Ising network of six spins with a staggered mode

With Pauli matrices X, Y, Z, and no cut-off on the quanta, whose energy is the unit,
H = h + a†a + gV(a + a†), g = 0.2,
h = X₁ + X₂ + X₃ + X₄ + X₅ + X₆ + 0.25(Z₁Z₂ + Z₂Z₃ + Z₂Z₅ + Z₃Z₄ + Z₃Z₆ + Z₄Z₅ + Z₅Z₆),
V = Z₁ − Z₂ + Z₃ − Z₄ + Z₅ − Z₆.
Enclose the lowest energy E.

Bounds are rounded outwards (lower ones down, upper ones up). Gaps come from the printed numbers.

h has the lowest level −6.114. With |A|² = A†A, dropping |a + gV|² leaves h − 0.04V² ≥ −6.517, where
V² = 6 − 2(Z₁Z₂ − Z₁Z₃ + Z₁Z₄ − Z₁Z₅ + Z₁Z₆ + Z₂Z₃ − Z₂Z₄ + Z₂Z₅ − Z₂Z₆ + Z₃Z₄ − Z₃Z₅ + Z₃Z₆ + Z₄Z₅ − Z₄Z₆ + Z₅Z₆).
The bound ignores the commutators
C = [h, V] = −2i(Y₁ − Y₂ + Y₃ − Y₄ + Y₅ − Y₆),
D = [V, C] = −4(X₁ + X₂ + X₃ + X₄ + X₅ + X₆),
C†C = 24 − 8(Y₁Y₂ − Y₁Y₃ + Y₁Y₄ − Y₁Y₅ + Y₁Y₆ + Y₂Y₃ − Y₂Y₄ + Y₂Y₅ − Y₂Y₆ + Y₃Y₄ − Y₃Y₅ + Y₃Y₆ + Y₄Y₅ − Y₄Y₆ + Y₅Y₆).

Eigenstates have ⟨[H, Va]⟩ = ⟨(C − V)a − gV²⟩ = 0. Adding cg times this and its adjoint turns the square into |a + g(1 − c)V − gcC|², and leaves h − g²[(1 + c²)V² − c(1 − c)D + c²C†C]. Its lowest level, a lower bound on E for any c, is at least −6.424 at c = 0.15, −6.411 at 0.2, −6.407 at 0.25, −6.413 at 0.3 and −6.451 at 0.4 (near the best of eleven values tried, 30 ms in all). For c = 0.25 the operator is
h − 0.0425V² + 0.0075D − 0.0025C†C = −0.315 + 0.97(X₁ + X₂ + X₃ + X₄ + X₅ + X₆) + 0.02(Y₁Y₂ − Y₁Y₃ + Y₁Y₄ − Y₁Y₅ + Y₁Y₆ + Y₂Y₃ − Y₂Y₄ + Y₂Y₅ − Y₂Y₆ + Y₃Y₄ − Y₃Y₅ + Y₃Y₆ + Y₄Y₅ − Y₄Y₆ + Y₅Y₆) + 0.335(Z₁Z₂ + Z₂Z₃ + Z₂Z₅ + Z₃Z₄ + Z₃Z₆ + Z₄Z₅ + Z₅Z₆) − 0.085(Z₁Z₃ − Z₁Z₄ + Z₁Z₅ − Z₁Z₆ + Z₂Z₄ + Z₂Z₆ + Z₃Z₅ + Z₄Z₆).

The adiabatic bound works with the coordinate q = (a + a†)/2 instead. The zero-point energy of an oscillator of frequency κ gives a†a ≥ (1 − κ²)q² − (1 − κ)/2, and what is left can be minimized at each q. The lowest level of h + 0.4qV is concave in q, so it lies above its chords, and its slope is at most 2.4 in size. At q = 0, ±0.2, …, ±1.4 it is at least −6.115, −6.154, −6.266, −6.441, −6.664, −6.926, −7.219, −7.535. With κ = 0.45 the worst piece is −5.772 − 1.115q + 0.7975q² − 0.275, at q ≈ 0.699, so E ≥ −6.437. A finer and wider grid gives −6.432 at κ = 0.45, and a coherent state at q = 0 gives E ≤ −6.114.

Ritz gives −6.257 with 1 quantum, −6.291 with 2, −6.30318 with 4 and −6.3036425 with 8. From below, E ≥ x if every 64×64 pivot Fₙ = h + n − x − (n + 1)g²VFₙ₊₁⁻¹V is positive, where a completed square shows Fₙ ≥ n/2 for large n. With that and Ritz at 18 quanta, E is in [−6.3036427, −6.3036426] (0.1 s). Relative to the shift from h's level (≈ 0.190) the gaps are 112% (square), 54% (commutator) and 68% (adiabatic).

uncertified means | h | V² | D | C†C
lowest level at c = 0 | −6.04 | 11.98 | 22.44 | 11.04
at c = 0.25 | −6.02 | 12.33 | 22.29 | 10.73
Ritz state, with ⟨a†a⟩ ≈ 0.16 | −5.95 | 11.41 | 22.19 | 16.54

As g varies, with the lower bounds on the left:
g | square | commutator (c) | adiabatic (κ) | E | coherent state
0.05 | −6.136 | −6.129 (0.25) | −6.132 (0.97) | [−6.124, −6.123] | −6.114
0.1 | −6.203 | −6.174 (0.25) | −6.182 (0.88) | [−6.152, −6.151] | −6.114
0.15 | −6.324 | −6.260 (0.25) | −6.271 (0.7) | [−6.207, −6.206] | −6.114
0.2 | −6.517 | −6.407 (0.25) | −6.432 (0.45) | [−6.304, −6.303] | −6.114
0.3 | −7.286 | −7.126 (0.2) | −7.288 (0.1) | [−6.911, −6.910] | −6.816
0.4 | −8.978 | −8.875 (0.1) | −9.203 (0.05) | [−8.746, −8.745] | −8.715